What an optimal T2′ certificate looks like

Example 1: lithium acetylide with its C2–C3–H angle at 145°, in def2-SVP

Lithium acetylide (C₂HLi, SMILES [Li]C#C, with its heavy atoms numbered from the left), with its C2–C3–H angle set to 145°. Its nuclei are fixed at these points, in Å:
Li −0.977 1.836 0
C2 −0.142 0.195 0
C3 0.406 −0.883 0
H 1.342 −1.381 0
We keep 10 electrons in 39 localized RHF/def2-SVP orbitals, and freeze 6 core electrons. Filled in Hartree–Fock: 1 = σ(Li–C2), 2 = σ(C2–C3), 3 = π(C2–C3), 4 = πz(C2–C3), 5 = σ(C3–H). Empty: 6 = sp(Li), 7 = p(Li), 8 = pz(Li), 9 = σ*(Li–C2), 10 = σ*(C2–C3), 11 = π*(C2–C3), 12 = πz*(C2–C3), 13 = σ*(C3–H). Outer (empty, and beyond the valence shells): 14–17 = s, px, py, pz on Li; 18–26 = s, px, py, pz, dxy, dyz, dz², dxz, dx²−y² on C2; 27–35 = s, px, py, pz, dxy, dyz, dz², dxz, dx²−y² on C3; 36–39 = s, px, py, pz on H.

H is the Hamiltonian in these orbitals, defined by its integrals rounded to doubles, and E₀ is its lowest singlet energy, in this finite basis and not the continuum. Energies are in millihartree, measured from the Hartree–Fock energy, rounded to −83.61925 hartree. Hartree–Fock means the solution that our iterations reach, which need not be the lowest. Bounds are proved, rounding errors included, and other numbers are only computed. The bounds are rounded outwards, and the windows between them come from the printed numbers. A solve can stop short of its optimum, usually by under 0.1 millihartree, so two solves of the same program can differ slightly.

A lower bound L comes from a semidefinite program that writes H − L as a sum of squares, plus terms that vanish at this electron number and spin. The P, Q and G conditions supply the squares O†O in which O is a sum of terms a_p a_q (P), of terms a†_p a†_q (Q), or of terms a†_p a_q and a constant (G). The T2′ condition supplies (C + u)†(C + u) + (C + v)(C + v)†, whose three-body parts cancel. Here C is a sum of cubic terms a†_p a_q a_r, and u and v are sums of single annihilators. We use the doublet part of T2′, in which C has spin ½ and is a sum of terms E_pq a_r, where E_pq = a†_p↑ a_q↑ + a†_p↓ a_q↓. The dual program minimizes the energy over one- and two-electron density matrices that give the vanishing terms a zero mean and no allowed square a negative one. No real state need have these relaxed density matrices. A square's mean is a quadratic form in its coefficients, so each condition says that this form's matrix has no negative eigenvalue. To write it, we normal-order the terms with respect to Hartree–Fock, and count distinct products of spin-orbital operators as orthonormal.

An upper bound comes from a trial state, for which we try two or more choices of orbitals and starting point, suggested by a rough solve with T2′, and keep the most promising. Apart from the bound, we compute the state's second-order perturbation correction, from a random sample of its terms if there are too many to sum. After the rough solve, each solve starts near the trial state's density matrices or from an earlier solution, so a relaxed value that hardly affects the lower bound can stay too close to the trial state's.

A selected-CI trial state of about 1 million determinants in natural orbitals gives E₀ ≤ −279.3, and second-order perturbation theory would lower its energy by 3.2. P, Q and G give E₀ ≥ −343.5, so the window between the bounds is 64.2 wide. Adding T2′ gives E₀ ≥ −284.5, a window of 5.2.

Where the energy is. The pair energy of two occupied orbitals is the mean of the terms of H that move an electron from each into the empty orbitals.
pair (a selection) | in the trial state | relaxed, with P, Q and G | relaxed, with T2′ too
1,1: σ(Li–C2), σ(Li–C2) | −21.7 | −29.2 | −22.4
2,3: σ(C2–C3), π(C2–C3) | −21.1 | −26.3 | −21.7
2,4: σ(C2–C3), πz(C2–C3) | −21.7 | −27.4 | −22.3
3,3: π(C2–C3), π(C2–C3) | −24.9 | −30.3 | −25.4
3,4: π(C2–C3), πz(C2–C3) | −37.3 | −42.0 | −38.1
4,4: πz(C2–C3), πz(C2–C3) | −22.5 | −27.5 | −22.9
5,5: σ(C3–H), σ(C3–H) | −27.1 | −34.5 | −27.8

Where the slack is. The certificate isn't unique, since a conserved quantity such as N̂ times an annihilator can be moved between C and u and v. We move all of those out of C, which makes its coefficients traceless. A block's weight is the sum of its squared coefficients, its rank counts its orthogonal squares that weigh over 1 millihartree, and its slack is the mean of its squares in the trial state. The slacks add up to the window, apart from rounding. A spin multiplet of squares counts once in the rank, and in full in the weight. With T2′, the ranks can depend on how many squares our solver starts with, and need not be what the optimum requires. With P, Q and G alone:
block | rank | weight | slack
singlet P | 592 | 77000 | 11.93
triplet P | 508 | 150000 | 11.25
singlet Q | 6 | 630 | 2.32
triplet Q | 1 | 25 | 0.06
singlet G | 175 | 54000 | 27.07
triplet G | 121 | 27000 | 11.45
With T2′:
block | rank | weight | slack
singlet P | 246 | 22000 | 0.14
triplet P | 228 | 36000 | 0.03
singlet Q | 0 | under 1 | 0.00
triplet Q | 0 | under 1 | 0.00
singlet G | 27 | 3500 | 0.51
triplet G | 24 | 410 | 0.00
T2′ | 47 | 83000 | 4.48

Dressed annihilators. The Hartree–Fock state is annihilated by a_s if s is empty and by a†_s if s is filled. So call a_s the leading term of s, in u if s is empty and in v if it is filled. Let Z be the Gram matrix of the T2′ squares' coefficients, shared equally between the two spins, and let W be its block on the leading terms. Column s of Z W⁻¹ defines a square τ_s with the coefficient 1 on the leading term of s and 0 on the other leading terms. Here W is nearly singular, so in forming the τ_s we don't count the leading terms of 6 and 14. With no repulsion, W could be f − μ on the empty orbitals and μ − f on the filled ones, for the Fock matrix f and a Fermi level μ. The table compares them, for the valence orbitals and one outer orbital of each type. It then gives, in thousandths, the trial state's mean of the leading term's square alone (n_s or 1 − n_s, for one spin), its mean of τ_s, and the mean of τ_s at the relaxed density matrices of P, Q and G, where a negative value is a violation. We start the solver with each W_ss near |f_ss − μ|. We stop it once the bound has settled, so a W_ss that hardly affects the bound can still be well off its optimal value.
orbital (a selection) | f_ss | W_ss | leading term alone | τ_s | τ_s, relaxed
1 σ(Li–C2) | −439 | 215 | 22.8 | 0.67 | −7.2
2 σ(C2–C3) | −885 | 578 | 13.6 | 0.34 | −9.1
3 π(C2–C3) | −327 | 153 | 47.5 | 0.89 | −5.9
4 πz(C2–C3) | −324 | 150 | 42.7 | 0.82 | −5.2
5 σ(C3–H) | −659 | 425 | 18.7 | 0.37 | −8.7
6 sp(Li) | 34 | 30 | 0.8 | – | –
7 p(Li) | 135 | 60 | 2.2 | 0.31 | −0.1
8 pz(Li) | 138 | 63 | 2.1 | 0.21 | −0.1
9 σ*(Li–C2) | 323 | 186 | 8.1 | 0.15 | 0.3
10 σ*(C2–C3) | 1259 | 939 | 9.0 | 0.14 | −3.1
11 π*(C2–C3) | 396 | 164 | 39.1 | 0.76 | −9.6
12 πz*(C2–C3) | 403 | 172 | 34.9 | 0.64 | −9.8
13 σ*(C3–H) | 726 | 460 | 11.4 | 0.23 | −1.3
14 outer s(Li) | 118 | 45 | 0.2 | – | –
15 outer px(Li) | 743 | 521 | 0.2 | 0.02 | 0.0
18 outer s(C2) | 851 | 655 | 1.4 | 0.05 | −0.2
19 outer px(C2) | 887 | 658 | 2.4 | 0.08 | −0.6
22 outer dxy(C2) | 2579 | 2221 | 1.6 | 0.04 | −0.8
36 outer s(H) | 574 | 371 | 1.2 | 0.09 | 0.3
37 outer px(H) | 2636 | 2253 | 0.5 | 0.02 | −0.1

Off the diagonal:
orbitals (a selection) | f_st | W_st
2,5 (occupied) | −97 | 85
1,2 (occupied) | −72 | 67
1,5 (occupied) | 28 | −27
3,5 (occupied) | −16 | 16
31,37 (empty) | −463 | −455
26,31 (empty) | −454 | −437
31,33 (empty) | 446 | 416
22,35 (empty) | −426 | −405

Double excitations. If the state has the amplitude t on the excitation i↑ j↓ → a↑ b↓, then to first order τ_a needs the term −t E_bj a_i and τ_i the term t E_jb a_a, in order to vanish on it. First-order perturbation theory with the diagonal of f gives t = −(ai|bj)/Δ, where Δ = f_aa + f_bb − f_ii − f_jj. The trial state's counterpart is ⟨a†_a↑ a†_b↓ a_j↓ a_i↑⟩.
i,j → a,b (a selection) | (ai|bj) | Δ | first-order t | trial state | coefficient in τ_a | in τ_i
1,1 → 9,9: σ(Li–C2), σ(Li–C2) → σ*(Li–C2), σ*(Li–C2) | 65 | 1524 | −0.043 | −0.048 | 0.046 | −0.040
1,1 → 11,11: σ(Li–C2), σ(Li–C2) → π*(C2–C3), π*(C2–C3) | 48 | 1670 | −0.029 | −0.038 | 0.045 | −0.059
1,1 → 12,12: σ(Li–C2), σ(Li–C2) → πz*(C2–C3), πz*(C2–C3) | 44 | 1684 | −0.026 | −0.035 | 0.042 | −0.052
1,3 → 9,11: σ(Li–C2), π(C2–C3) → σ*(Li–C2), π*(C2–C3) | −40 | 1485 | 0.027 | 0.025 | −0.025 | 0.014
1,4 → 9,12: σ(Li–C2), πz(C2–C3) → σ*(Li–C2), πz*(C2–C3) | −41 | 1489 | 0.028 | 0.025 | −0.025 | 0.015
2,2 → 10,10: σ(C2–C3), σ(C2–C3) → σ*(C2–C3), σ*(C2–C3) | 128 | 4288 | −0.030 | −0.033 | 0.034 | −0.029
2,4 → 12,10: σ(C2–C3), πz(C2–C3) → πz*(C2–C3), σ*(C2–C3) | 28 | 2871 | −0.010 | −0.018 | 0.019 | −0.012
3,2 → 11,10: π(C2–C3), σ(C2–C3) → π*(C2–C3), σ*(C2–C3) | 96 | 2867 | −0.033 | −0.035 | 0.040 | −0.035
3,3 → 7,11: π(C2–C3), π(C2–C3) → p(Li), π*(C2–C3) | 7 | 1185 | −0.006 | −0.018 | 0.025 | −0.010
3,3 → 11,11: π(C2–C3), π(C2–C3) → π*(C2–C3), π*(C2–C3) | 132 | 1446 | −0.091 | −0.127 | 0.146 | −0.126
3,3 → 11,13: π(C2–C3), π(C2–C3) → π*(C2–C3), σ*(C3–H) | 8 | 1776 | −0.005 | −0.021 | 0.023 | −0.025
3,5 → 11,13: π(C2–C3), σ(C3–H) → π*(C2–C3), σ*(C3–H) | −35 | 2108 | 0.017 | 0.017 | −0.020 | 0.017
4,2 → 12,10: πz(C2–C3), σ(C2–C3) → πz*(C2–C3), σ*(C2–C3) | 97 | 2871 | −0.034 | −0.035 | 0.040 | −0.035
4,3 → 11,12: πz(C2–C3), π(C2–C3) → π*(C2–C3), πz*(C2–C3) | 13 | 1450 | −0.009 | −0.031 | 0.030 | −0.023
4,3 → 12,11: πz(C2–C3), π(C2–C3) → πz*(C2–C3), π*(C2–C3) | 103 | 1450 | −0.071 | −0.076 | 0.092 | −0.081
4,4 → 12,12: πz(C2–C3), πz(C2–C3) → πz*(C2–C3), πz*(C2–C3) | 130 | 1454 | −0.089 | −0.117 | 0.132 | −0.113
4,4 → 30,30: πz(C2–C3), πz(C2–C3) → outer pz(C3), outer pz(C3) | 44 | 2232 | −0.020 | −0.018 | 0.023 | −0.013
4,5 → 12,13: πz(C2–C3), σ(C3–H) → πz*(C2–C3), σ*(C3–H) | −35 | 2112 | 0.017 | 0.017 | −0.019 | 0.016
5,5 → 13,13: σ(C3–H), σ(C3–H) → σ*(C3–H), σ*(C3–H) | 153 | 2770 | −0.055 | −0.072 | 0.070 | −0.061
5,5 → 36,36: σ(C3–H), σ(C3–H) → outer s(H), outer s(H) | 39 | 2466 | −0.016 | −0.017 | 0.020 | −0.014
5,5 → 39,39: σ(C3–H), σ(C3–H) → outer pz(H), outer pz(H) | 86 | 5190 | −0.017 | −0.019 | 0.021 | −0.015

Other terms. These are the largest coefficients of E_pq a_r in some of the τ_s. Before each we give the integral (sr|pq), to which its product with a†_s contributes.

τ_1, led by σ(Li–C2):
p,q,r | (sr|pq) | coefficient
1,1,1: σ(Li–C2), σ(Li–C2), σ(Li–C2) | 596 | −0.13
9,9,1: σ*(Li–C2), σ*(Li–C2), σ(Li–C2) | 354 | −0.11
16,16,1: outer py(Li), outer py(Li), σ(Li–C2) | 335 | −0.11
20,20,1: outer py(C2), outer py(C2), σ(Li–C2) | 401 | −0.11
5,5,1: σ(C3–H), σ(C3–H), σ(Li–C2) | 225 | 0.10
17,17,1: outer pz(Li), outer pz(Li), σ(Li–C2) | 323 | −0.10
15,15,1: outer px(Li), outer px(Li), σ(Li–C2) | 326 | −0.10
13,13,1: σ*(C3–H), σ*(C3–H), σ(Li–C2) | 225 | 0.09

τ_12, led by πz*(C2–C3):
p,q,r | (sr|pq) | coefficient
12,4,4: πz*(C2–C3), πz(C2–C3), πz(C2–C3) | 130 | 0.13
1,1,4: σ(Li–C2), σ(Li–C2), πz(C2–C3) | 119 | 0.13
5,5,4: σ(C3–H), σ(C3–H), πz(C2–C3) | −117 | −0.10
14,14,12: outer s(Li), outer s(Li), πz*(C2–C3) | 126 | −0.10
11,3,4: π*(C2–C3), π(C2–C3), πz(C2–C3) | 103 | 0.09
33,33,4: outer dz²(C3), outer dz²(C3), πz(C2–C3) | −130 | −0.09
13,13,4: σ*(C3–H), σ*(C3–H), πz(C2–C3) | −112 | −0.09
34,34,4: outer dxz(C3), outer dxz(C3), πz(C2–C3) | −124 | −0.08

How the squares rebuild H. The term a†_s↑ a†_p↓ a_q↓ a_r↑ has the coefficient (sr|pq) in H. The T2′ squares supply it through products of a cubic term with a single operator from u or v, which can carry any of the four indices, and through products of two cubic terms. Up to rounding, the parts in each row add up to the integral.
integral (a selection) | value | single s | single r | single p | single q | two cubic terms | P | Q and G
(2,3|2,3) | 75 | 26 | 6 | 26 | 6 | 7 | 1 | 4
(2,3|10,11) | 52 | 16 | 12 | 8 | 6 | 6 | 0 | 3
(2,4|10,12) | 55 | 17 | 13 | 9 | 6 | 6 | 0 | 4
(3,11|3,11) | 132 | 21 | 19 | 21 | 19 | 35 | 3 | 14
(5,13|5,13) | 153 | 26 | 34 | 26 | 34 | 11 | 13 | 8
(5,13|37,13) | 78 | −8 | 3 | 6 | 16 | 29 | 15 | 18
(5,39|13,39) | −70 | −12 | −27 | 1 | −27 | 3 | −7 | 0
(13,38|13,38) | 78 | −2 | 25 | −2 | 25 | −4 | 38 | −2
(13,39|13,39) | 71 | −3 | 19 | −3 | 19 | −3 | 45 | −2

Example 2: lithium acetylide with its C3–H bond stretched to 1.45 Å, in 6-31G

The definitions and methods carry over from above, with every symbol now referring to this example.

Lithium acetylide (C₂HLi, SMILES [Li]C#C, with its heavy atoms numbered from the left), with its C3–H bond stretched from 1.06 to 1.45 Å. Its nuclei are fixed at these points, in Å:
Li 0 0 2.116
C2 0 0 0.274
C3 0 0 −0.935
H 0 0 −2.385
We keep 10 electrons in 26 localized RHF/6-31G orbitals, and freeze 6 core electrons. Filled in Hartree–Fock: 1 = σ(Li–C2), 2 = σ(C2–C3), 3 = πx(C2–C3), 4 = πy(C2–C3), 5 = σ(C3–H). Empty: 6 = sp(Li), 7 = px(Li), 8 = py(Li), 9 = σ*(Li–C2), 10 = σ*(C2–C3), 11 = πx*(C2–C3), 12 = πy*(C2–C3), 13 = σ*(C3–H). Outer (empty, and beyond the valence shells): 14–17 = s, px, py, pz on Li; 18–21 = s, px, py, pz on C2; 22–25 = s, px, py, pz on C3; 26 = s on H.

Energies are in millihartree, measured from the Hartree–Fock energy, rounded to −83.60175 hartree.

A selected-CI trial state of about 1 million determinants in natural orbitals gives E₀ ≤ −216.5, and second-order perturbation theory would lower its energy by 0.13. P, Q and G give E₀ ≥ −267.1, so the window between the bounds is 50.6 wide. Adding T2′ gives E₀ ≥ −218.7, a window of 2.2.

Where the energy is.
pair (a selection) | in the trial state | relaxed, with P, Q and G | relaxed, with T2′ too
1,1: σ(Li–C2), σ(Li–C2) | −14.4 | −21.2 | −14.6
1,4: σ(Li–C2), πy(C2–C3) | −12.1 | −15.5 | −12.2
2,2: σ(C2–C3), σ(C2–C3) | −8.1 | −13.1 | −8.2
2,3: σ(C2–C3), πx(C2–C3) | −16.3 | −20.7 | −16.4
3,3: πx(C2–C3), πx(C2–C3) | −20.4 | −22.4 | −20.6
3,4: πx(C2–C3), πy(C2–C3) | −31.0 | −37.0 | −31.3
5,5: σ(C3–H), σ(C3–H) | −27.5 | −33.5 | −27.7

Where the slack is. With P, Q and G alone:
block | rank | weight | slack
singlet P | 226 | 25000 | 6.91
triplet P | 188 | 48000 | 6.43
singlet Q | 7 | 680 | 3.11
triplet Q | 1 | 12 | 0.03
singlet G | 104 | 19000 | 24.58
triplet G | 62 | 9500 | 9.50
With T2′:
block | rank | weight | slack
singlet P | 132 | 13000 | 0.05
triplet P | 121 | 22000 | 0.01
singlet Q | 1 | 80 | 0.04
triplet Q | 0 | under 1 | 0.00
singlet G | 14 | 1300 | 0.19
triplet G | 22 | 780 | 0.01
T2′ | 35 | 26000 | 1.82

Dressed annihilators. Here W is nearly singular, so in forming the τ_s we don't count the leading term of 6.
orbital (a selection) | f_ss | W_ss | leading term alone | τ_s | τ_s, relaxed
1 σ(Li–C2) | −441 | 184 | 21.5 | 0.64 | −14.5
2 σ(C2–C3) | −912 | 584 | 11.6 | 0.18 | −7.9
3 πx(C2–C3) | −324 | 119 | 42.2 | 0.74 | −6.3
4 πy(C2–C3) | −324 | 119 | 42.2 | 0.73 | −6.3
5 σ(C3–H) | −547 | 321 | 33.6 | 0.34 | −13.2
6 sp(Li) | 19 | 21 | 1.4 | – | –
7 px(Li) | 94 | 60 | 2.6 | 0.15 | 0.0
8 py(Li) | 94 | 61 | 2.6 | 0.14 | 0.0
9 σ*(Li–C2) | 272 | 177 | 9.3 | 0.11 | 0.4
10 σ*(C2–C3) | 1248 | 990 | 9.1 | 0.09 | −4.3
11 πx*(C2–C3) | 395 | 215 | 36.4 | 0.53 | −13.7
12 πy*(C2–C3) | 395 | 215 | 36.4 | 0.53 | −13.7
13 σ*(C3–H) | 362 | 182 | 32.5 | 0.45 | −5.7
14 outer s(Li) | 328 | 218 | 0.6 | 0.04 | 0.1
15 outer px(Li) | 218 | 123 | 0.2 | 0.03 | 0.2
18 outer s(C2) | 1228 | 1005 | 1.6 | 0.02 | −0.4
19 outer px(C2) | 922 | 704 | 2.4 | 0.04 | −0.7
26 outer s(H) | 900 | 700 | 0.9 | 0.02 | 0.1

Off the diagonal:
orbitals (a selection) | f_st | W_st
1,2 (occupied) | −92 | 82
2,5 (occupied) | −84 | 75
1,5 (occupied) | 27 | −24
13,26 (empty) | 248 | 189
10,21 (empty) | 223 | 184
25,26 (empty) | −216 | −187
10,13 (empty) | 203 | 170

Double excitations.
i,j → a,b (a selection) | (ai|bj) | Δ | first-order t | trial state | coefficient in τ_a | in τ_i
1,1 → 9,9: σ(Li–C2), σ(Li–C2) → σ*(Li–C2), σ*(Li–C2) | 62 | 1426 | −0.043 | −0.049 | 0.039 | −0.041
1,1 → 11,11: σ(Li–C2), σ(Li–C2) → πx*(C2–C3), πx*(C2–C3) | 49 | 1672 | −0.029 | −0.036 | 0.040 | −0.060
1,1 → 17,9: σ(Li–C2), σ(Li–C2) → outer pz(Li), σ*(Li–C2) | 23 | 1483 | −0.016 | −0.015 | 0.014 | −0.007
1,1 → 21,21: σ(Li–C2), σ(Li–C2) → outer pz(C2), outer pz(C2) | 53 | 3096 | −0.017 | −0.020 | 0.023 | −0.013
2,2 → 10,10: σ(C2–C3), σ(C2–C3) → σ*(C2–C3), σ*(C2–C3) | 131 | 4320 | −0.030 | −0.036 | 0.033 | −0.033
2,4 → 12,10: σ(C2–C3), πy(C2–C3) → πy*(C2–C3), σ*(C2–C3) | 29 | 2879 | −0.010 | −0.020 | 0.020 | −0.015
3,3 → 11,7: πx(C2–C3), πx(C2–C3) → πx*(C2–C3), px(Li) | 5 | 1137 | −0.004 | −0.015 | 0.014 | −0.018
3,3 → 11,11: πx(C2–C3), πx(C2–C3) → πx*(C2–C3), πx*(C2–C3) | 135 | 1438 | −0.094 | −0.124 | 0.128 | −0.124
3,3 → 19,19: πx(C2–C3), πx(C2–C3) → outer px(C2), outer px(C2) | 40 | 2492 | −0.016 | −0.015 | 0.019 | −0.006
3,3 → 23,23: πx(C2–C3), πx(C2–C3) → outer px(C3), outer px(C3) | 49 | 2352 | −0.021 | −0.018 | 0.024 | −0.016
3,4 → 11,12: πx(C2–C3), πy(C2–C3) → πx*(C2–C3), πy*(C2–C3) | 108 | 1438 | −0.075 | −0.078 | 0.088 | −0.086
3,4 → 23,24: πx(C2–C3), πy(C2–C3) → outer px(C3), outer py(C3) | 37 | 2352 | −0.016 | −0.014 | 0.019 | −0.013
4,1 → 12,9: πy(C2–C3), σ(Li–C2) → πy*(C2–C3), σ*(Li–C2) | −40 | 1432 | 0.028 | 0.027 | −0.027 | 0.026
4,2 → 12,10: πy(C2–C3), σ(C2–C3) → πy*(C2–C3), σ*(C2–C3) | 101 | 2879 | −0.035 | −0.037 | 0.041 | −0.039
4,2 → 12,13: πy(C2–C3), σ(C2–C3) → πy*(C2–C3), σ*(C3–H) | −17 | 1993 | 0.009 | 0.015 | −0.015 | 0.018
4,3 → 11,12: πy(C2–C3), πx(C2–C3) → πx*(C2–C3), πy*(C2–C3) | 14 | 1438 | −0.010 | −0.035 | 0.030 | −0.028
4,5 → 13,12: πy(C2–C3), σ(C3–H) → σ*(C3–H), πy*(C2–C3) | −17 | 1628 | 0.010 | 0.031 | −0.020 | 0.027
5,3 → 13,7: σ(C3–H), πx(C2–C3) → σ*(C3–H), px(Li) | −15 | 1327 | 0.011 | 0.014 | −0.014 | 0.012
5,3 → 13,23: σ(C3–H), πx(C2–C3) → σ*(C3–H), outer px(C3) | −41 | 2085 | 0.020 | 0.017 | −0.021 | 0.017
5,4 → 13,12: σ(C3–H), πy(C2–C3) → σ*(C3–H), πy*(C2–C3) | −40 | 1628 | 0.025 | 0.028 | −0.021 | 0.020
5,5 → 12,12: σ(C3–H), σ(C3–H) → πy*(C2–C3), πy*(C2–C3) | 28 | 1884 | −0.015 | −0.014 | 0.019 | −0.019
5,5 → 13,13: σ(C3–H), σ(C3–H) → σ*(C3–H), σ*(C3–H) | 164 | 1818 | −0.090 | −0.144 | 0.106 | −0.121
5,5 → 26,26: σ(C3–H), σ(C3–H) → outer s(H), outer s(H) | 62 | 2894 | −0.021 | −0.021 | 0.018 | −0.018

Other terms.

τ_2, led by σ(C2–C3):
p,q,r | (sr|pq) | coefficient
10,10,2: σ*(C2–C3), σ*(C2–C3), σ(C2–C3) | 702 | −0.09
2,2,2: σ(C2–C3), σ(C2–C3), σ(C2–C3) | 754 | −0.08
10,10,13: σ*(C2–C3), σ*(C2–C3), σ*(C3–H) | −54 | 0.06
2,2,13: σ(C2–C3), σ(C2–C3), σ*(C3–H) | −65 | 0.05
22,10,10: outer s(C3), σ*(C2–C3), σ*(C2–C3) | −22 | 0.05
26,26,13: outer s(H), outer s(H), σ*(C3–H) | 23 | −0.05
13,13,13: σ*(C3–H), σ*(C3–H), σ*(C3–H) | 19 | −0.05
17,17,2: outer pz(Li), outer pz(Li), σ(C2–C3) | 156 | 0.05

τ_3, led by πx(C2–C3):
p,q,r | (sr|pq) | coefficient
23,23,11: outer px(C3), outer px(C3), πx*(C2–C3) | −94 | 0.17
1,1,11: σ(Li–C2), σ(Li–C2), πx*(C2–C3) | 123 | −0.15
13,13,11: σ*(C3–H), σ*(C3–H), πx*(C2–C3) | −104 | 0.14
23,11,23: outer px(C3), πx*(C2–C3), outer px(C3) | −49 | 0.12
3,11,11: πx(C2–C3), πx*(C2–C3), πx*(C2–C3) | 135 | −0.12
5,5,11: σ(C3–H), σ(C3–H), πx*(C2–C3) | −107 | 0.12
25,25,11: outer pz(C3), outer pz(C3), πx*(C2–C3) | −67 | 0.10
9,9,11: σ*(Li–C2), σ*(Li–C2), πx*(C2–C3) | 53 | −0.10

τ_5, led by σ(C3–H):
p,q,r | (sr|pq) | coefficient
26,26,13: outer s(H), outer s(H), σ*(C3–H) | −129 | 0.25
26,13,26: outer s(H), σ*(C3–H), outer s(H) | −72 | 0.20
26,26,5: outer s(H), outer s(H), σ(C3–H) | 447 | −0.20
13,13,5: σ*(C3–H), σ*(C3–H), σ(C3–H) | 573 | −0.18
5,13,13: σ(C3–H), σ*(C3–H), σ*(C3–H) | 164 | −0.12
13,5,13: σ*(C3–H), σ(C3–H), σ*(C3–H) | 164 | −0.11
13,13,13: σ*(C3–H), σ*(C3–H), σ*(C3–H) | −13 | 0.11
5,5,13: σ(C3–H), σ(C3–H), σ*(C3–H) | 24 | 0.09

How the squares rebuild H.
integral (a selection) | value | single s | single r | single p | single q | two cubic terms | P | Q and G
(2,3|2,3) | 75 | 23 | 6 | 23 | 6 | 6 | 0 | 11
(2,3|10,11) | 54 | 15 | 10 | 10 | 12 | 7 | 0 | 0
(2,3|22,23) | 42 | 21 | 7 | 2 | 3 | 10 | 0 | 0
(4,12|4,12) | 135 | 16 | 27 | 16 | 27 | 26 | 2 | 22
(5,13|5,13) | 164 | 39 | 21 | 39 | 21 | 6 | 26 | 13
(5,13|25,13) | 87 | −15 | 0 | 17 | 2 | 37 | 35 | 12
(5,26|13,26) | −72 | −9 | −21 | 1 | −21 | 0 | −22 | 0
(11,19|11,19) | 65 | −2 | 24 | −2 | 24 | 2 | 11 | 5
(13,26|13,26) | 93 | −1 | −2 | −1 | −2 | −8 | 108 | 0